Finite-size gap criteria for an AKLT chain with uniaxial anisotropy

On an infinite chain with the spin-1 states |+⟩, |0⟩, |−⟩, Ω has amplitudes ⋯A(s₁)A(s₂)⋯, where
A(+) = [[0,3], [0,0]]
A(0) = [[1,0], [0,−1]]
A(−) = [[0,0], [−1,0]]
In H = Σhᵢ, each h projects 2 adjacent sites on the kernel of their density matrix in Ω. Bound the bulk gap Δ.

All bounds are rounded outwards (lower ones down, upper ones up). The percentage width comes from the printed bounds, as does the percentage after “at least”, which is rounded down.

The entries of A(s₁)A(s₂) give the 2-site states that occur in Ω:
(1,1): −3|+−⟩ + |00⟩
(1,2): −3|+0⟩ + 3|0+⟩
(2,1): |0−⟩ − |−0⟩
(2,2): |00⟩ − 3|−+⟩
They span 4 of 9 dimensions. Products of length 2 span all 2×2 matrices and 3 sites have exactly 4 zero-energy states. So on any longer stretch those differ only by their end indices, and Ω is the infinite chain's only one. The range of h is the orthogonal complement, spanned by these orthogonal vectors (squared norms in brackets):
φ₁ = |++⟩ (1)
φ₂ = |−−⟩ (1)
φ₃ = |+0⟩ + |0+⟩ (2)
φ₄ = |+−⟩ + 3|00⟩ + |−+⟩ (11)
φ₅ = |0−⟩ + |−0⟩ (2)

H² is H plus anticommutators, and only those of overlapping terms can be negative. Projectors obey {h₁,h₂} ≥ −c(h₁ + h₂), where c² is the largest eigenvalue x < 1 of h₁h₂. Its distinct blocks with such an x above 0, with the inner products of the unnormalized vectors:
φ₁|0⟩, φ₃|+⟩ against |0⟩φ₁, |+⟩φ₃: [[0,1], [1,1]]; (4x − 1)(x − 1) = 0; x = 1/4
φ₁|−⟩, φ₃|0⟩, φ₄|+⟩ against |−⟩φ₁, |0⟩φ₃, |+⟩φ₄: [[0,0,1], [0,1,3], [1,3,1]]; (121x − 1)(4x − 1)(x − 1) = 0; x = 1/4
φ₃|−⟩, φ₄|0⟩, φ₅|+⟩ against |−⟩φ₃, |0⟩φ₄, |+⟩φ₅: [[0,1,1], [1,9,1], [1,1,0]]; (484x − 49)(4x − 1)(x − 1) = 0; x = 1/4
So c ≤ 1/2: H² ≥ (1 − 2c)H just fails.

Finite-size criteria. Let εₘ be the least nonzero level of m consecutive terms. Here ε₆ ≥ 0.2616, so for weights wⱼ the translates of (Σwⱼhⱼ)² sum to at least ε₆(Σwⱼ)²H/6, by Cauchy–Schwarz. That sum counts the products of terms n apart with weight qₙ = Σwⱼwⱼ₊ₙ. Compared with q₁H², it lacks only products of commuting terms, which are ≥ 0, and h² = h bounds its excess.
Knabe's flat weights: w = (1, 1, 1, 1, 1, 1), q = (6, 5, 4, 3, 2, 1), so 5H² + H ≥ (6²/6)·0.2616H, and Δ ≥ 0.113.
Gosset and Mozgunov's j(m + 1 − j): w = (3, 5, 6, 6, 5, 3), q = (140, 126, 96, 61, 30, 9), so 126H² + 14H ≥ (28²/6)·0.2616H, and Δ ≥ 0.160.

The transfer map E(X) = ΣA(s)XA(s)ᵀ is [[1,9], [1,1]] on X₁₁,X₂₂ and −1 on X₁₂ (likewise transposed). From (x + 2)(x + 1)²(x − 4) = 0 its top eigenvalue is λ = 4, with left eigenvector L = diag(1, 3) and right R = diag(3, 1). The next in modulus is −2, so the correlation length is 1.44.

Upper bound. Superpose, with phases zˣ = e^(ikx), the states in which site x has B in place of A, where B(+) = 3e₁₂, B(0) = 0, B(−) = e₂₁ in matrix units eᵢⱼ. A term of H feels only the copies with B under it, and each φ with N ≠ 0 contributes:
φ | N = ⟨φ|BA + zAB⟩ | tr(N†LNR)/‖φ‖²
φ₃ | (−3+3z)e₁₂ | 9 − 9 cos k
φ₄ | (−3+3z)e₁₁ + (3−3z)e₂₂ | 108/11 − (108/11) cos k
φ₅ | (1−z)e₂₁ | 9 − 9 cos k
The sum 306/11 − (306/11) cos k, over λ²tr(LR) = 96, is the energy per site: 51/88 at k = π. Copies 0,1,2,3 sites apart overlap by 3/4, −9/16, 9/32, −9/64, and the Fourier sum of all overlaps is the squared norm per site, 3. So Δ ≤ 17/88. The single mode Σₓe^(ikx)(Oₓ − ⟨O⟩)Ω with O = Sᶻ and k = π gives 17/88. Optimizing B on 1, 2, 3, 4, 5 sites (8, 24, 72, 216, 648 parameters, 2 s) gives Δ ≤ 17/88, 0.18902, 0.18891, 0.18890, 0.18890 at k = π.

The lower bounds from each length follow. A semidefinite program also finds a γ for which H² − γH splits into positive m-term pieces and positive distant products, so Δ ≥ γ.
m | largest matrix | εₘ ≥ | Knabe | Gosset–Mozgunov | unknowns in the program | γ | seconds
2 | 7 | 1/2 | none | none | 5 | none | 0.01
3 | 19 | 0.3873 | 0.0809 | 0.121 | 59 | 0.173 | 0.06
4 | 51 | 0.3248 | 0.0997 | 0.148 | 525 | 0.18790 | 0.2
5 | 141 | 0.2861 | 0.107 | 0.156 | 4407 | 0.18853 | 18
6 | 393 | 0.2616 | 0.113 | 0.160 | – | not run | 0.4

So 0.18853 ≤ Δ ≤ 0.18890, a width of 0.20% of the upper bound. The level ε₆ exceeds Δ by at least 38%.

Multiplying A(0) by t and rebuilding h gives these brackets, from γ on 4 terms and B on 4 sites:
t | correlation length | Δ
1/3 | 13.5 | 0.00273 to 0.00274
1/2 | 5.99 | 0.0137 to 0.0138
1 | 1.44 | 0.187 to 0.189
2 | 1.79 | 0.118 to 0.134
3 | 3.48 | 0.0270 to 0.0397